Which solvable potential comes closest to a sum of two powers?

In the continuum in three dimensions, H = −∇² + V(r) (ħ = 1, mass ½), with V(r) = r^(3/2) + 15√r. With n radial nodes, bound the levels (n = 0, ℓ = 0), (n = 1, ℓ = 0), (n = 1, ℓ = 1) and (n = 2, ℓ = 0) by pointwise comparison with solvable potentials. Errors, in brackets, are relative to the kinetic energy.

Bounds are rounded outwards (lower ones down, upper ones up). Errors and the gap come from the printed numbers.

Let U be V plus the centrifugal term. If U − W ≥ c everywhere, min–max puts each level above c plus W's level, and U − W ≤ c puts it below. Each c is proved in interval arithmetic, for rounded parameters. Only some of the forms tried are listed. On each side the last is the best, leaving aside any that barely improves on a simpler one. Errors are measured from the middle of the node count's interval.

For n = 0, ℓ = 0, U = r^(3/2) + 15√r, and a validated node count gives 16.696 < E < 16.697, with a kinetic energy near 3.61.
- The Coulomb form, W = s(s − 1)/r² − b/r, has the level −b²/(2n + 2s)². With s = 1 and b = 3.52: W = −3.52/r and U − W ≥ 17.929, tightest at r ≈ 0.56. Adding −(3.52/2)² ≈ −3.098 gives E ≥ 14.83 (52%).
- The Pöschl–Teller form, W = α²s(s − 1)/sinh²(αr) − α²b(b + 1) sech²(αr), has the level −α²(b − s − 2n)² if b > s + 2n. With α = 1, s = 0.9 and b = 3.22: W = −0.09/sinh²(r) − 13.5884 sech²(r) and U − W ≥ 21.77, tightest at r ≈ 0.28 and 0.98. Adding −(1·2.32)² ≈ −5.382 gives E ≥ 16.38 (8.8%).
- From below, the search found no gain from moving s away from 1 in the Coulomb form.
- The oscillator form, W = s(s − 1)/r² + b²r², has the level b(4n + 2s + 1). With s = 1 and b = 2.54: W = 6.4516r² and U − W ≤ 10.014, tightest at r ≈ 0.77. Adding 2.54·3 ≈ 7.620 gives E ≤ 17.64 (26%).
- The trigonometric Rosen–Morse form, W = s(s − 1)α²/sin²(αr) − bα cot(αr), has the level −b²/(2n + 2s)² + α²(n + s)² inside a wall at π/α. With α = 1.5, s = 1.33 and b = 3.95: W = 0.987525/sin²(1.5r) − 5.925 cot(1.5r) and U − W ≤ 15.435, tightest at r ≈ 0.30 and 1.0. Adding 1.995² − (3.95/2.66)² ≈ 1.775 gives E ≤ 17.21 (14%).
- From above, the search found no gain from moving s away from 1 in the oscillator form.
The gap is 23%. This is how far the two best curves lie from U:
r | 0.18 | 0.38 | 0.69 | 1.1 | 1.5
probability inside r | 2% | 15% | 51% | 87% | 98%
Pöschl–Teller, below | 0.58 | 0.11 | 0.15 | 0.05 | 0.91
trigonometric Rosen–Morse, above | 1.47 | 0.10 | 0.22 | 0.01 | 1.64

For n = 1, ℓ = 0, U = r^(3/2) + 15√r, and a validated node count gives 24.088 < E < 24.089, with a kinetic energy near 5.50.
- Pöschl–Teller, with α = 0.66, s = 0.89 and b = 6.32: W = −0.04264524/sinh²(0.66r) − 20.15190144 sech²(0.66r) and U − W ≥ 28.778, tightest at r ≈ 0.26 and 1.7. Adding −(0.66·3.43)² ≈ −5.125 gives E ≥ 23.65 (8.0%).
- Oscillator, with s = 1 and b = 1.67: W = 2.7889r² and U − W ≤ 13.945, tightest at r ≈ 1.4. Adding 1.67·7 ≈ 11.690 gives E ≤ 25.64 (28%).
- Trigonometric Rosen–Morse, with α = 1, s = 1.57 and b = 6.76: W = 0.8949/sin²(r) − 6.76 cot(r) and U − W ≤ 20.023, tightest at r ≈ 0.32 and 1.8. Adding 2.57² − (6.76/5.14)² ≈ 4.875 gives E ≤ 24.90 (15%).

For n = 1, ℓ = 1, U = r^(3/2) + 15√r + 2/r², and a validated node count gives 27.361 < E < 27.362, with a kinetic energy near 6.37.
- Coulomb, with s = 2 and b = 13.9: W = 2/r² − 13.9/r and U − W ≥ 29.276, tightest at r ≈ 1.3. Adding −(13.9/6)² ≈ −5.367 gives E ≥ 23.90 (54%).
- Pöschl–Teller, with α = 0.45, s = 1.79 and b = 10.3: W = 0.28635525/sinh²(0.45r) − 23.568975 sech²(0.45r) and U − W ≥ 35.734, tightest at r ≈ 0.59 and 2.1. Adding −(0.45·6.51)² ≈ −8.582 gives E ≥ 27.15 (3.3%).
- Oscillator, with s = 2 and b = 1.48: W = 2/r² + 2.1904r² and U − W ≤ 15.451, tightest at r ≈ 1.7. Adding 1.48·9 ≈ 13.320 gives E ≤ 28.78 (22%).
- Trigonometric Rosen–Morse, with α = 0.75, s = 2.73 and b = 12.2: W = 2.65663125/sin²(0.75r) − 9.15 cot(0.75r) and U − W ≤ 22.543, tightest at r ≈ 0.59 and 2.1. Adding 2.7975² − (12.2/7.46)² ≈ 5.152 gives E ≤ 27.70 (5.3%).

For n = 2, ℓ = 0, U = r^(3/2) + 15√r, and a validated node count gives 29.678 < E < 29.679, with a kinetic energy near 7.05.
- Pöschl–Teller, with α = 0.49, s = 0.87 and b = 9.97: W = −0.02715531/sinh²(0.49r) − 26.25995309 sech²(0.49r) and U − W ≥ 35.281, tightest at r ≈ 0.27 and 2.3. Adding −(0.49·5.1)² ≈ −6.245 gives E ≥ 29.03 (9.2%).
- Oscillator, with s = 1 and b = 1.36: W = 1.8496r² and U − W ≤ 16.644, tightest at r ≈ 2.0. Adding 1.36·11 ≈ 14.960 gives E ≤ 31.61 (27%).
- Trigonometric Rosen–Morse, with α = 0.78, s = 1.84 and b = 9.82: W = 0.94034304/sin²(0.78r) − 7.6596 cot(0.78r) and U − W ≤ 23.547, tightest at r ≈ 0.37 and 2.4. Adding 2.9952² − (9.82/7.68)² ≈ 7.336 gives E ≤ 30.89 (17%).

By these comparisons, the step from (n = 1, ℓ = 1) up to (n = 2, ℓ = 0) is between 1.3 and 3.8, which proves their order.